Stretching zero-point energy of propioloyl fluoride

Consider the 5 bonds of propioloyl fluoride (SMILES C#CC(=O)F), leaving out all other motion: 1 is C–C (1.445 Å, a = 1.84 Å⁻¹); 2 is C–C (1.211 Å, a = 1.89 Å⁻¹); 3 is C–O (1.187 Å, a = 2.27 Å⁻¹); 4 is C–F (1.343 Å, a = 2.22 Å⁻¹); 5 is C–H (1.075 Å, a = 1.87 Å⁻¹). With Δrᵢ a bond's extension and aᵢ its Morse parameter, let xᵢ = aᵢΔrᵢ ∈ ℝ, pᵢ = −i∂/∂xᵢ and yᵢ = 1 − exp(−xᵢ). Wilson's kinetic matrix and B3LYP/def2-SVP force constants, rounded and without couplings under 0.4%, give symmetric matrices g and f. In cm⁻¹, H = p·gp + y·fy, with

p·gp = 9.51p₁² + 10p₂² + 12.7p₃² + 11.3p₄² + 63.4p₅² − 9.8p₁p₂ − 7.1p₁p₃ − 4.1p₁p₄ − 9.9p₂p₅ − 7.5p₃p₄,
y·fy = 43100y₁² + 121000y₂² + 74100y₃² + 30200y₄² + 46000y₅² + 2500y₁y₂ + 11000y₁y₃ + 8500y₁y₄ − 1200y₂y₃ − 1600y₂y₅ + 12000y₃y₄.

Bound its lowest eigenvalue E. All claims are about this model, not about experiment.

Bounds, including any figure marked "at least", are rounded outwards (lower ones down, upper ones up); within lower bounds, ε and d·η/2 are rounded up. The percentages below come from the printed numbers.

Uncoupled, each bond would be a Morse oscillator with energy √(gᵢᵢfᵢᵢ) − gᵢᵢ/4, in all 637.842 + 1097.500 + 966.913 + 581.350 + 1691.897 = 4975.502. Since |2gᵢⱼpᵢpⱼ| ≤ ε(gᵢᵢpᵢ² + gⱼⱼpⱼ²) for ε = |gᵢⱼ|/√(gᵢᵢgⱼⱼ), and likewise for f, paying for the cross terms leaves the shares (−0.025, 0.3, 0.362, 0.488, 0.803) of the gᵢᵢ and (0.766, 0.964, 0.768, 0.755, 0.989) of the fᵢᵢ. With a share that is negative, this way of separating the bonds gives no useful bound.

Completing a square with any vector field F(x) gives p·gp ≥ div F − F·g⁻¹F. Take F = N(y − η) for a matrix N with diagonal d, so that div F = Σdᵢ(1 − yᵢ), and put η = f⁻¹d/2. What remains is a quadratic form, and

E ≥ tr N − d·η/2 whenever f − Nᵀg⁻¹N ⪰ 0.

For N = diag(242.4, 579, 630.8, 380, 1518.3) that matrix has the pivots 31500, 63800, 23400, 9580, 1.92, and E ≥ 3350.5 − 15.68. The choice N = √(gf) makes the matrix vanish. Its trace is half the sum of the harmonic frequencies 826.7, 1170.2, 1940.7, 2236.6, 3468.4, which before their rounding is at least 4821.28. It has d = (562.46, 1068.68, 938.98, 548.25, 1702.92) and η = (0.00498, 0.00451, 0.00541, 0.00730, 0.0186), whose unrounded values give d·η/2 ≤ 24.19.

From above, take the product of exp(−bᵢ(1 − mᵢ)xᵢ + bᵢyᵢ), with b = (67.32, 110, 76.38, 51.7, 26.94) and means ⟨y⟩ = m = (0.00582, 0.00464, 0.00552, 0.00775, 0.0186). Its energy is 2475.98 (kinetic) + 2475.77 (variances) + 25.20 (m·fm). Ritz's method multiplies it by polynomials in y. Each distance below is to the best opposite bound, 4797.09 or 4797.62, relative to the anharmonic correction 24.19.

method | bound | distance | time
N diagonal | ≥ 3334.82 | 6050% | 20 ms
N on bonds that meet (15 entries) | ≥ 4751.8 | 189% | 30 ms
N full (25 entries) | ≥ 4797.09 | 2.2% | 7 ms
degree 0 (1 function) | ≤ 4977.0 | 744% | 40 ms
degree 2 (21 functions) | ≤ 4820.1 | 95% | 40 ms
degree 4 (126 functions) | ≤ 4801.0 | 16% | 50 ms
degree 6 (462 functions) | ≤ 4798.2 | 4.6% | 50 ms
degree 8 (1287 functions) | ≤ 4797.71 | 2.6% | 70 ms
degree 12 (6188 functions) | ≤ 4797.62 | 2.2% | 300 ms

So 4797.09 ≤ E ≤ 4797.62 for propioloyl fluoride, and the uncoupled value is too high by at least 170.

Forcing some entries of N to zero, and maximizing its trace again, shows what the 5 kinds of pair with the largest |NᵢⱼNⱼᵢ| are worth; the loss is the fall in the lower bound. Couplings are relative to the geometric mean of the diagonal, and the correlation of the y's is the Ritz state's.

pairs | bonds | in g | in f | correlation | loss
(1,2) | C–C, C–C | −0.502 | 0.017 | −0.282 | 410
(2,5) | C–C, C–H | −0.197 | −0.011 | −0.094 | 250
(1,3) | C–C, C–O | −0.323 | 0.097 | −0.218 | 190
(3,4) | C–O, C–F | −0.313 | 0.127 | −0.216 | 160
(1,4) | C–C, C–F | −0.198 | 0.118 | −0.183 | 81

For other masses, recalculate the full N, and the Ritz value at degree 12 with b and m adapted to the new g. A deuteron on bond 5 makes g₅₅ = 34.18 and 4340.48 ≤ E ≤ 4341.03.

Gaps and ratios use the printed bounds unless stated. Intermediate decimals and uncertified values are each rounded from full precision. The final lower bound is that of the full N, kept to eight decimals.